Bounds on the spin states of a linear σ bridge between a t₂g³ ion with an empty e_g orbital and an e_g² ion

The cluster has seven orbitals and seven electrons, with model parameters in eV:
- ion A: orbitals xz, yz, xy and z² at ε = −2.5, with z² raised by 2; U = 3, J = 0.5
- ligand L: orbital z at ε = −4; U = 4
- ion B: orbitals z² and x²−y² at ε = −2; U = 3, J = 0.5
Each atom has Σ εᵢnᵢ + U Σ nᵢ↑nᵢ↓, plus Kanamori's (U − 5J/2)nᵢnⱼ − 2J Sᵢ·Sⱼ + J(c†ᵢ↑c†ᵢ↓cⱼ↓cⱼ↑ + h.c.) for each pair of its orbitals. The hopping −t Σσ (c†ᵢσ cⱼσ + h.c.) has t = 1.2 for A(z²)–L(z) and B(z²)–L(z).

E(S) is this finite model's lowest energy with total spin S, measured from −9.5 eV, the rounded minimum without hopping. Which spin is lowest, and how much of the Hilbert space does a proof need?

Bounds are rounded outwards (lower ones down, upper ones up, after a tiny safety margin that can shift even round values). Differences and percentages come from the printed numbers.

Write n(s) for an atom with n electrons and spin s. The atomic multiplets used below are
- A: 3(3/2) at −3; 3(1/2) at −1.5; 4(2) at 1; 4(1) at 3; 5(3/2) at 9.5
- L: 0(0) at 0; 1(1/2) at −4; 2(0) at −4
- B: 1(1/2) at −2; 2(1) at −2.5; 2(0) at −1.5; 3(1/2) at 0.5

Sort the states of spin S into classes by the multiplet on each atom. If a state's parts have lengths xₖ, then ⟨H⟩ ≥ Σ fₖxₖ² − 2Σ τₖₗxₖxₗ, where fₖ is class k's atomic energy and τₖₗ, for l < k, is the norm of the hopping between two classes. So this comparison matrix's lowest eigenvalue bounds E(S) from below. H also conserves the parity of the electron count in each of {A(z²), L(z), B(z²)}, A(xz), A(yz), A(xy) and B(x²−y²), so each parity sector can have its own matrix, and E(S) is at least the least of their bounds. Numerically a lowest state lies in (odd, odd, odd, odd, odd) for S = 1/2, 3/2 and 5/2. There the matrix has 19 classes for S = 1/2, 19 classes for S = 3/2 and nine classes for S = 5/2, of which the table lists the main ones.

class | A L B | f | τ to earlier rows, S = 1/2 | τ to earlier rows, S = 3/2 | τ to earlier rows, S = 5/2 | x² at the bound, S = 5/2 | true weight
1 | 3(3/2) 2(0) 2(1) | 0 | – | – | – | 0.798 | 0.811
2 | 3(3/2) 2(0) 2(0) | 1 | no such state | – | no such state | – | –
3 | 3(1/2) 2(0) 2(1) | 1.5 | – | – | no such state | – | –
4 | 3(3/2) 1(1/2) 3(1/2) | 3 | 1.20 to 1 | 1.20 to 1, 1.20 to 2 | 1.20 to 1 | 0.084 | 0.084
5 | 4(2) 1(1/2) 2(1) | 4 | 1.34 to 1 | 1.34 to 1 | 1.34 to 1 | 0.086 | 0.078
6 | 3(1/2) 1(1/2) 3(1/2) | 4.5 | 1.20 to 3 | 1.20 to 3 | no such state | – | –
7 | 4(2) 2(0) 1(1/2) | 4.5 | no such state | 1.47 to 5 | 1.47 to 5 | 0.007 | 0.004
8 | 4(2) 1(1/2) 2(0) | 5 | no such state | 1.34 to 2, 0.849 to 7 | 0.849 to 7 | 0.0005 | 0.0003
9 | 4(1) 1(1/2) 2(1) | 6 | 1.04 to 1, 1.47 to 3 | 1.04 to 1, 1.47 to 3 | 1.04 to 1 | 0.019 | 0.019
10 | 4(1) 2(0) 1(1/2) | 6.5 | 1.47 to 9 | 1.47 to 9 | no such state | – | –
11 | 4(1) 1(1/2) 2(0) | 7 | 0.849 to 10 | 1.04 to 2, 0.849 to 10 | no such state | – | –
12 | 4(2) 0(0) 3(1/2) | 11 | no such state | 1.20 to 4, 1.47 to 5, 0.849 to 8 | 1.20 to 4, 1.47 to 5, 0.849 to 8 | 0.004 | 0.003
13 | 4(1) 0(0) 3(1/2) | 13 | 1.20 to 4, 1.20 to 6, 1.47 to 9, 0.849 to 11 | 1.20 to 4, 1.20 to 6, 1.47 to 9, 0.849 to 11 | no such state | – | –
14 | 5(3/2) 0(0) 2(1) | 16.5 | 1.34 to 5, 1.04 to 9 | 1.34 to 5, 1.04 to 9 | 1.34 to 5, 1.04 to 9 | 0.001 | 0.0009
the rest | … | … | … | … | … | 0.0001 | 0.00006

With their entries unrounded, the whole matrices' lowest eigenvalues are at least −0.9773, −1.1602 and −0.9879. Next, keep all states below a cut in f. Alone they give an upper bound. Keeping their coupling to the rest, whose own block is replaced by floors from its comparison matrix, gives a lower bound. For S = 5/2 the cuts keep 1, 4, 21, 34 and 47 of 48 states. The last row is a verified diagonalization, and the others took 4.6 s in all.

method | E(1/2) | E(3/2) | E(5/2)
classes by charge alone | ≥ −1.558 | ≥ −1.568 | ≥ −1.101
classes by multiplet | ≥ −0.981 | ≥ −1.280 | ≥ −0.991
classes by multiplet and parity | ≥ −0.978 | ≥ −1.161 | ≥ −0.988
cut at 1 eV | [−0.978, 0.001] | [−1.161, 0.001] | [−0.988, 0.001]
cut at 3 eV | [−0.978, 0.001] | [−1.161, 0.001] | [−0.988, 0.001]
cut at 6 eV | [−0.978, −0.760] | [−1.023, −0.767] | [−0.962, −0.777]
cut at 10 eV | [−0.936, −0.899] | [−0.946, −0.903] | [−0.961, −0.909]
cut at 16 eV | [−0.936, −0.921] | [−0.946, −0.930] | [−0.961, −0.945]
all states | [−0.9359, −0.9358] | [−0.9456, −0.9455] | [−0.9610, −0.9609]

For S = 5/2 the multiplet bound in the sector shown misses the last row's upper end by 0.027 eV, or 2.8% of |E(5/2)|, which measures the gain from hopping. Making the true state's couplings between classes all negative changes nothing, so the slack comes from its parts not attaining the norms and floors. The ground state is a sextet, as the same diagonalization puts the spins not shown at or above 3.99 eV, and the quartet is 15.3 to 15.5 meV higher. Given its upper bound, the rows down to the cut at 10 eV already exclude the other spins shown. Comparing the bounds by multiplet and parity with each other would wrongly favour S = 3/2. Successive intervals from S = 1/2 are in the ratio 1 : 1.59, where a Heisenberg coupling gives 1 : 5/3 and pure double exchange gives equal ones.

With every hopping scaled, the bound by multiplet and parity and a numerical eigenvector give these brackets.

factor | E(1/2) | E(3/2) | E(5/2) | width/|E(5/2)|
0.25 | [−0.06858, −0.06838] | [−0.0700, −0.0684] | [−0.06873, −0.06854] | 0.28%
0.5 | [−0.2660, −0.2630] | [−0.286, −0.263] | [−0.2679, −0.2653] | 0.98%
1.5 | [−2.046, −1.854] | [−2.491, −1.888] | [−2.023, −1.936] | 4.5%
2 | [−3.446, −2.933] | [−4.093, −3.006] | [−3.269, −3.099] | 5.5%